Magnetization steps of spins 3/2 on a 13-site fragment of the face-centred cubic lattice

All 13 sites have spin s = 3/2. H = Σ J Sᵢ·Sⱼ over 26 bonds:
J = 1 on the path 1–2–…–5, the path 9–10–…–13, 1–3, 1–4, 2–5, 3–5, 3–8, 4–7, 4–8, 5–7, 5–8, 6–9, 6–10, 6–11, 7–9, 7–10, 9–11, 9–12, 10–13, 11–13
Bound the lowest energy E(S) of each total spin. With M the total Sᶻ, which M are provably the ground state's in H − hM?

Bounds on E(S) are rounded outwards (lower ones down, upper ones up), and the largest ε is rounded up. Gaps, steps and percentages come from the printed numbers.

The polarized state has E(39/2) = 26×2.25 = 58.5. A magnon Σ uᵢS⁻ᵢ lowers this by ε if εuᵢ = Σⱼ J sⱼ(uᵢ − uⱼ). Here Σⱼ J sⱼ is 4.5 on {1,2,6,8,12,13}, 7.5 on {3,4,5,9,10,11} and 6 on {7}, which leads to ε(ε² − 12ε + 117/4)(ε² − 15ε + 99/2)(ε² − 15ε + 207/4)²(ε⁴ − 21ε³ + (567/4)ε² − (1269/4)ε + 891/8) = 0. The largest ε is the top root of ε² − 15ε + 99/2, just under 10.0981. With each spin split into 2s spins 1/2, magnons are bosons whose hard cores and SᶻSᶻ repulsion (J > 0) only raise the energy, so E(39/2 − k) ≥ 58.5 − 10.0981k, and ε is the saturation field.

For S = 9/2, split H − 2.4M into solvable pieces, whose minima add up to a lower bound. S(A) sums the spins on the sites A, and a ⊗ b → c gives the sizes of two spins and of their sum. M′ is a piece's own M:
  0.2 S₁·S₂ − 0.4M′ is least at 3/2 ⊗ 3/2 → 1: 0.2×(−2.75) − 0.4×1 = −0.95; likewise S₁₂·S₁₃
  0.8 S₁·S₄ − 0.8M′ is least at 3/2 ⊗ 3/2 → 0: 0.8×(−3.75) − 0.8×0 = −3; likewise S₂·S₅, S₉·S₁₂ and S₁₀·S₁₃
  0.2 S₄·S(7,8) − 0.5M′ is least at 3/2 ⊗ 3 → 3/2: 0.2×(−6) − 0.5×(3/2) = −1.95; likewise S₅·S(7,8), S₉·S(6,7) and S₁₀·S(6,7)
  0.4 S₇·S(4,5,9,10) is least at 3/2 ⊗ 6 → 9/2: 0.4×(−10.5) = −4.2
  0.4 S(1,2,3)² − 1.2M′ is least at spin 1/2: 0.4×0.75 − 1.2×(1/2) = −0.3; likewise S(11,12,13)²
  0.1 S(1,3,4)² is least at spin 1/2: 0.1×0.75 = 0.075; likewise S(2,3,5)², S(9,11,12)² and S(10,11,13)²
  0.1 S(3,4,8)² − 0.3M′ is least at spin 1/2: 0.1×0.75 − 0.3×(1/2) = −0.075; likewise S(3,5,8)², S(6,9,11)² and S(6,10,11)²
  0.2 S(4,5,7)² − 0.2M′ is least at spin 1/2: 0.2×0.75 − 0.2×(1/2) = 0.05; likewise S(7,9,10)²
  0.3 S(3,4,5,8)² − 0.6M′ is least at spin 0: 0.3×0 − 0.6×0 = 0; likewise S(6,9,10,11)²
Bonds in several pieces get their full J: 0.8 + 0.2 = 1 on 1–2, 1–3, 1–4; 0.6 + 2×0.2 = 1 on 3–4, 3–8, 4–8; 0.6 + 0.4 = 1 on 4–5; 2×0.4 + 0.2 = 1 on 4–7 (and bonds equivalent by symmetry). The pieces' fields total 1.2 + 0.8 + 0.4 = 2.4 on 1, 2, 12, 13; 1.2 + 0.6 + 2×0.3 = 2.4 on 3, 11; 0.8 + 0.6 + 0.5 + 0.3 + 0.2 = 2.4 on 4, 5, 9, 10; 0.6 + 2×0.5 + 2×0.3 = 2.2 on 6, 8; 4×0.5 + 2×0.2 = 2.4 on 7. The field missing on single spins costs at most 2×0.2×(3/2) = 0.6. Subtract the squares' s(s+1) terms, 31.5. The sum is −2×0.95 − 4×3 − 4×1.95 − 4.2 − 2×0.3 + 4×0.075 − 4×0.075 + 2×0.05 − 0.6 − 31.5 = −58.5, so at M = S, E(S) ≥ −58.5 + 2.4S.

A moment bound minimizes ⟨H⟩ requiring only ⟨O†O⟩ ≥ 0 for spin polynomials O of a given degree, and that S² acts as S(S+1) in the moments used. From degree 2 it also uses two facts about a sector's lowest state: ⟨[H, Sᵢ·Sⱼ×Sₖ]⟩ = 0, and ⟨[O, [H, O]]⟩ ≥ 0 for O = Σ c Sᵢ·Sⱼ. At S = 9/2 the sizes are 23 (<0.1 s) and 632 (0.6 s) moments. Certified bounds on E(S), with the pieces retuned for each S:
S | multiplets | magnons ≥ | pieces ≥ | degree 1 ≥ | degree 2 ≥ | trial ≤
37/2 | 12 | 48.401 | 47.454 | 29.555 | 48.210 | 48.402
35/2 | 78 | 38.303 | 36.409 | 20.726 | 38.610 | 38.941
33/2 | 364 | 28.205 | 26.073 | 12.490 | 29.636 | 30.060
31/2 | 1352 | 18.107 | 16.327 | 4.864 | 21.257 | 21.756
29/2 | 4212 | 8.009 | 7.378 | −2.169 | 13.458 | 14.015
27/2 | 11,362 | −2.089 | −1.195 | −8.699 | 6.235 | 6.846
25/2 | 27,092 | −12.187 | −8.730 | −14.723 | −0.417 | 0.247
23/2 | 57,915 | −22.285 | −15.428 | −20.235 | −6.503 | −5.746
21/2 | 112,112 | −32.383 | −22.109 | −25.225 | −12.041 | −11.035
19/2 | 197,912 | −42.481 | −27.914 | −29.688 | −17.045 | −16.094
17/2 | 320,112 | −52.580 | −33.017 | −33.616 | −21.515 | −20.270
15/2 | 475,696 | −62.678 | −37.827 | −37.007 | −25.444 | −24.291
13/2 | 649,936 | −72.776 | −42.141 | −39.857 | −28.829 | −27.451
11/2 | 815,112 | −82.874 | −45.295 | −42.164 | −31.661 | −30.402
9/2 | 933,712 | −92.972 | −47.700 | −43.927 | −33.929 | −32.475
7/2 | 966,602 | −103.070 | −49.500 | −45.144 | −35.611 | −34.344
5/2 | 884,520 | −113.168 | −49.500 | −45.812 | −36.692 | −35.268
3/2 | 679,172 | −123.266 | −49.500 | −45.949 | −37.181 | −36.120
1/2 | 369,512 | −133.364 | −49.500 | −45.768 | −37.150 | −35.804

Relative to the spectrum's width, about 58.5 + 36.12 = 94.62, the worst gaps to the trial energies are 103% for magnons (at S = 1/2), 16% for pieces (at S = 9/2), 20% for degree 1 (at S = 37/2) and 1.5% for degree 2 (at S = 9/2).

M = S is lowest wherever its trial energy − hS is below the lower bound − hS′ of every other spin S′. That proves these steps below saturation:
  M = 35/2 between h = 38.941 − 29.636 = 9.305 and 48.401 − 38.941 = 9.46
  M = 37/2 between h = 48.402 − 38.61 = 9.792 and 58.5 − 48.402 = 10.098
The widest of these, at 37/39 of the full M, spans 3.0% of the saturation field. The table leaves M = 1/2, 3/2, 5/2, 7/2, 9/2, 11/2, 13/2, 15/2, 17/2, 19/2, 21/2, 23/2, 25/2, 27/2, 29/2, 31/2 and 33/2 undecided.